Consistent marginals for the spin-3/2 XXZ J₁–J₂ chain with single-ion anisotropy and a field along z

Each site n ∈ ℤ has a spin Sₙ of length 3/2 (ħ = 1), and

H = Σₙ [SˣₙSˣₙ₊₁ + SʸₙSʸₙ₊₁ + 3 (SᶻₙSᶻₙ₊₁ + SᶻₙSᶻₙ₊₂) + SˣₙSˣₙ₊₂ + SʸₙSʸₙ₊₂ + 0.25 (Sᶻₙ)² − 3 Sᶻₙ].

Bound the ground-state energy per site, e, by requiring a cluster's density matrix to look translation invariant.

Gaps and percentages come from the printed, rounded numbers, unless stated otherwise.

On S₁S₂S₃, sharing each term equally among its copies gives

K = (1/2) (Sˣ₁Sˣ₂ + Sʸ₁Sʸ₂ + Sˣ₂Sˣ₃ + Sʸ₂Sʸ₃) + (3/2) (Sᶻ₁Sᶻ₂ + Sᶻ₂Sᶻ₃) + Sˣ₁Sˣ₃ + Sʸ₁Sʸ₃ + 3 Sᶻ₁Sᶻ₃ + (1/12) [(Sᶻ₁)² + (Sᶻ₂)² + (Sᶻ₃)²] − Sᶻ₁ − Sᶻ₂ − Sᶻ₃,

whose translates add up to H. The lowest sectors of K begin at −6.582 for total Sᶻ = −½ (12 states), −7.582 for ½ (12) and −8.2631 for 3/2 (10). So e ≥ −8.264 (bounds are verified and rounded outwards). Averaged over translations, the true state has the same reduced density matrix (marginal) on S₁S₂ and S₂S₃, and minimizing ⟨K⟩ under that condition raises the bound to −6.893. To see what matters, each row below requires one more operator to have the same mean on all its copies in the cluster. Each was picked for its gain and simplicity, from up to 13 tried at that step.

operator | copies' means in the previous optimal density matrix | e ≥ | part of the full gain so far | lost if only this row is dropped (from unrounded values)
Sᶻₙ | 0.004, 1.49, 0.004 | −7.218 | 76% | 6%
(Sᶻₙ)² | 1.91, 0.53, 1.91 | −7.178 | 79% | 11%
(Sᶻₙ)³ | 0.37, 0.55, 0.37 | −7.156 | 81% | 3%
Sᶻₙ(Sᶻₙ₊₁)² | 0.34, 0.78 | −7.150 | 81% | 13%
(Sᶻₙ)²Sᶻₙ₊₁ | 0.77, −0.06 | −6.948 | 96% | 13%
Sᶻₙ(Sᶻₙ₊₁)³ | −0.40, −0.50 | −6.948 | 96% | 3%
(Sᶻₙ)³Sᶻₙ₊₁ | −0.55, −0.36 | −6.906 | 99% | 3%

The multipliers of these conditions add terms that cancel between translates. Rounded, they give the certificate

K′ = 0.5 (Sˣ₁Sˣ₂ + Sʸ₁Sʸ₂) + 0.5 (Sˣ₂Sˣ₃ + Sʸ₂Sʸ₃) + 1.5 Sᶻ₁Sᶻ₂ + 1.5 Sᶻ₂Sᶻ₃ + Sˣ₁Sˣ₃ + Sʸ₁Sʸ₃ + 3 Sᶻ₁Sᶻ₃ + 0.18 (Sᶻ₁)² − 0.11 (Sᶻ₂)² + 0.18 (Sᶻ₃)² − 0.6 Sᶻ₁ − 1.8 Sᶻ₂ − 0.6 Sᶻ₃ − 0.12 (Sᶻ₁)³ + 0.24 (Sᶻ₂)³ − 0.12 (Sᶻ₃)³ − 0.32 Sᶻ₁(Sᶻ₂)² + 0.32 Sᶻ₂(Sᶻ₃)² + 0.32 (Sᶻ₁)²Sᶻ₂ − 0.32 (Sᶻ₂)²Sᶻ₃ + 0.4 Sᶻ₁(Sᶻ₂)³ − 0.4 Sᶻ₂(Sᶻ₃)³ − 0.4 (Sᶻ₁)³Sᶻ₂ + 0.4 (Sᶻ₂)³Sᶻ₃.

The lowest sectors of K′ begin at −6.902 for total Sᶻ = −3/2, −6.904 for −½ and −6.927 for ½. So e ≥ −6.927. The last row's −6.906 uses the multipliers before rounding, and the full −6.893 uses all the conditions, in separate certificates.

Matrix-product states of bond dimension χ give e ≤ −6.333 (χ = 2), −6.407 (χ = 4) and −6.409 (χ = 8 to 32). The best product state found has −6.188, so the correlation energy is about 0.221. The table's three lower bounds impose no condition, equal means for the terms of H, and equal marginals. The gap from the third to −6.409 is given relative to the correlation energy.

cluster | states | no condition | terms of H | marginals | gap | time
S₁S₂S₃ | 64 | −8.264 | −7.178 | −6.893 | 219% | 0.1 s
S₁…S₄ | 256 | −8.795 | −6.955 | −6.753 | 156% | 0.4 s

Hence −6.753 ≤ e ≤ −6.409. The lower bound comes from the marginals on S₁…S₄, by a separate certificate that is not printed. On S₁…S₄, operators outside H close 37% of the gap left at −6.955.

uncertified mean (a selection) | optimum on 3 spins | on 4 | trial state
SˣₙSˣₙ₊₁ + SʸₙSʸₙ₊₁ | −0.304 | −0.022 | −0.118
SᶻₙSᶻₙ₊₁ | −0.147 | −0.012 | −0.005
SˣₙSˣₙ₊₂ + SʸₙSʸₙ₊₂ | −1.408 | −1.195 | −0.320
SᶻₙSᶻₙ₊₂ | −1.639 | −1.991 | −2.168
(Sᶻₙ)² | 1.766 | 2.002 | 2.189
Sᶻₙ | 0.088 | 0.009 | 0.000
(Sᶻₙ)³ | 0.199 | 0.019 | 0.000
Sᶻₙ(Sᶻₙ₊₁)² | 0.193 | 0.018 | 0.000

The optimum has entropy 2.07 bits on S₁S₂S₃ but 3.43 on S₁S₂, a drop that no translation-invariant state can have. On S₁…S₄ the drop is 1.5 bits.

With coefficient g on O = Sᶻₙ, equal marginals within S₁…S₄ and freshly optimized trial states with χ ≤ 16 give:

g | e ≥ | e ≤ | product state | gap | ⟨O⟩ at the optimum | in the trial state
−0.75 | −6.752 | −6.409 | −6.188 | 155% | 0.000 | 0.000
−1.5 | −6.752 | −6.409 | −6.188 | 155% | 0.000 | 0.000
−3 | −6.753 | −6.409 | −6.188 | 156% | 0.009 | 0.000
−4.5 | −6.818 | −6.409 | −6.188 | 185% | 0.089 | 0.000
−6 | −7.235 | −7.129 | −6.938 | 55% | 0.482 | 0.500